The bottom of a frustrated band on an infinite decorated chain of four sites per cell

The operator cᵢ† puts a particle on site i. H is the sum of h over all shifts of the site numbers by multiples of 4. Enclose the lowest one-particle energy E₀ for
  (a) h = (2c₁†c₂ + c₁†c₄ + 2c₂†c₃ + 2c₂†c₄ + 2c₂†c₆ + c₃†c₆ + 2c₄†c₆ − c₄†c₈ + h.c.) − c₁†c₁
  (b) h = (−c₁†c₂ + c₁†c₄ − c₂†c₃ − c₂†c₄ − c₂†c₆ + c₃†c₆ + c₄†c₆ − c₄†c₈ + h.c.) − c₃†c₃
  (c) h = (−c₁†c₂ + c₁†c₄ − c₂†c₃ + c₂†c₄ − c₂†c₆ + c₃†c₆ − c₄†c₆ − c₄†c₈ + h.c.) + c₁†c₁ + 2c₂†c₂ + c₃†c₃ + 2c₄†c₄
  (d) h = (−2c₁†c₂ + c₁†c₄ − c₂†c₃ − c₂†c₄ − c₂†c₆ + c₃†c₆ + c₄†c₆ − c₄†c₈ + h.c.) − c₁†c₁ + c₄†c₄

Bounds, including intermediate ones, are rounded outwards (lower ones down, upper ones up). Percentages come from the rounded numbers as printed.

(a) For amplitudes that gain a phase z = exp(ik) per cell, H becomes
  [−1, 2, 0, 1]
  [2, 2z + 2z⁻¹, 2 + z⁻¹, 2 + 2z⁻¹]
  [0, 2 + z, 0, 0]
  [1, 2 + 2z, 0, −z − z⁻¹]
Making every hopping negative can only lower E₀, as replacing ψ by |ψ| shows. The least ratio Hψ/ψ of any positive ψ is then a lower bound (Barta). With all hoppings negative and z = 1, (3, 8, 3, 6) goes to (−25, −71, −24, −47), so E₀ ≥ −71/8 ≥ −8.88.

With the true signs, and x = cos k in [−1, 1], the leading minors of H + 5.2 are
  4.2
  16.8x + 17.84 ≥ 1.04, least at x = −1
  70.56x + 71.768 ≥ 1.208, least at x = −1
  −141.12x² + 73.456x + 218.0336 ≥ 3.4576, least at x = −1
The last is never negative and the others are positive, so by Sylvester's criterion E₀ ≥ −5.2. But det(H + 5.1) = −134.48x² + 68.562x + 187.7891 is −15.2529 at x = −1, so a level lies below −5.1.

Hence −5.2 ≤ E₀ ≤ −5.1, a gap of 2.1% of the upper bound's depth below the spectrum's mean (at −1/4). Numerically (uncertified) E₀ ≈ −5.1823, so the upper bound has 82% of the slack.

(b) Now H(z) is
  [0, −1, 0, 1]
  [−1, −z − z⁻¹, −1 + z⁻¹, −1 + z⁻¹]
  [0, −1 + z, −1, 0]
  [1, −1 + z, 0, −z − z⁻¹]
With all hoppings negative and z = 1, (3, 8, 4, 7) goes to (−15, −41, −20, −33), so E₀ ≥ −41/8 ≥ −5.13.

With the true signs, the leading minors of H + 2.8 are
  2.8
  −5.6x + 6.84 ≥ 1.24, least at x = 1
  −4.48x + 6.712 ≥ 2.232, least at x = 1
  8.96x² − 17.888x + 9.2736 ≥ 0.3455, least at x ≈ 0.998
So E₀ ≥ −2.8. But det(H + 2.7) = 7.56x² − 13.612x + 5.9211 is −0.2061 at x = 0.9, so a level lies below −2.7.

Hence −2.8 ≤ E₀ ≤ −2.7, a gap of 4.1% of the upper bound's depth below the spectrum's mean (at −1/4). Numerically E₀ ≈ −2.7387, so the lower bound has 61% of the slack.

(c) Now H(z) is
  [1, −1, 0, 1]
  [−1, 2 − z − z⁻¹, −1 + z⁻¹, 1 − z⁻¹]
  [0, −1 + z, 1, 0]
  [1, 1 − z, 0, 2 − z − z⁻¹]
With all hoppings negative and z = 1, (4, 9, 5, 7) goes to (−12, −28, −13, −22), so E₀ ≥ −22/7 ≥ −3.15.

With the true signs, the leading minors of H + 1.1 are
  2.1
  −4.2x + 5.51 ≥ 1.31, least at x = 1
  −4.62x + 7.371 ≥ 2.751, least at x = 1
  9.24x² − 13.844x + 5.3201 ≥ 0.1345, least at x ≈ 0.749
So E₀ ≥ −1.1. But det(H + 1) = 8x² − 10x + 2 is −1.12 at x = 0.6, so a level lies below −1.

Hence −1.1 ≤ E₀ ≤ −1, a gap of 4.0% of the upper bound's depth below the spectrum's mean (at 3/2). Numerically E₀ ≈ −1.0896, so the upper bound has 90% of the slack.

(d) Now H(z) is
  [−1, −2, 0, 1]
  [−2, −z − z⁻¹, −1 + z⁻¹, −1 + z⁻¹]
  [0, −1 + z, 0, 0]
  [1, −1 + z, 0, 1 − z − z⁻¹]
With all hoppings negative and z = 1, (3, 5, 2, 3) goes to (−16, −26, −10, −16), so E₀ ≥ −16/3 ≥ −5.34.

With the true signs, the leading minors of H + 3.8 are
  2.8
  −5.6x + 6.64 ≥ 1.04, least at x = 1
  −15.68x + 19.632 ≥ 3.952, least at x = 1
  31.36x² − 102.848x + 75.7136 ≥ 4.2256, least at x = 1
So E₀ ≥ −3.8. But det(H + 3.7) = 29.16x² − 91.472x + 61.9161 is −0.3959 at x = 1, so a level lies below −3.7.

Hence −3.8 ≤ E₀ ≤ −3.7, a gap of 2.7% of the upper bound's depth below the spectrum's mean (at 0). Numerically E₀ ≈ −3.7093, so the lower bound has 91% of the slack.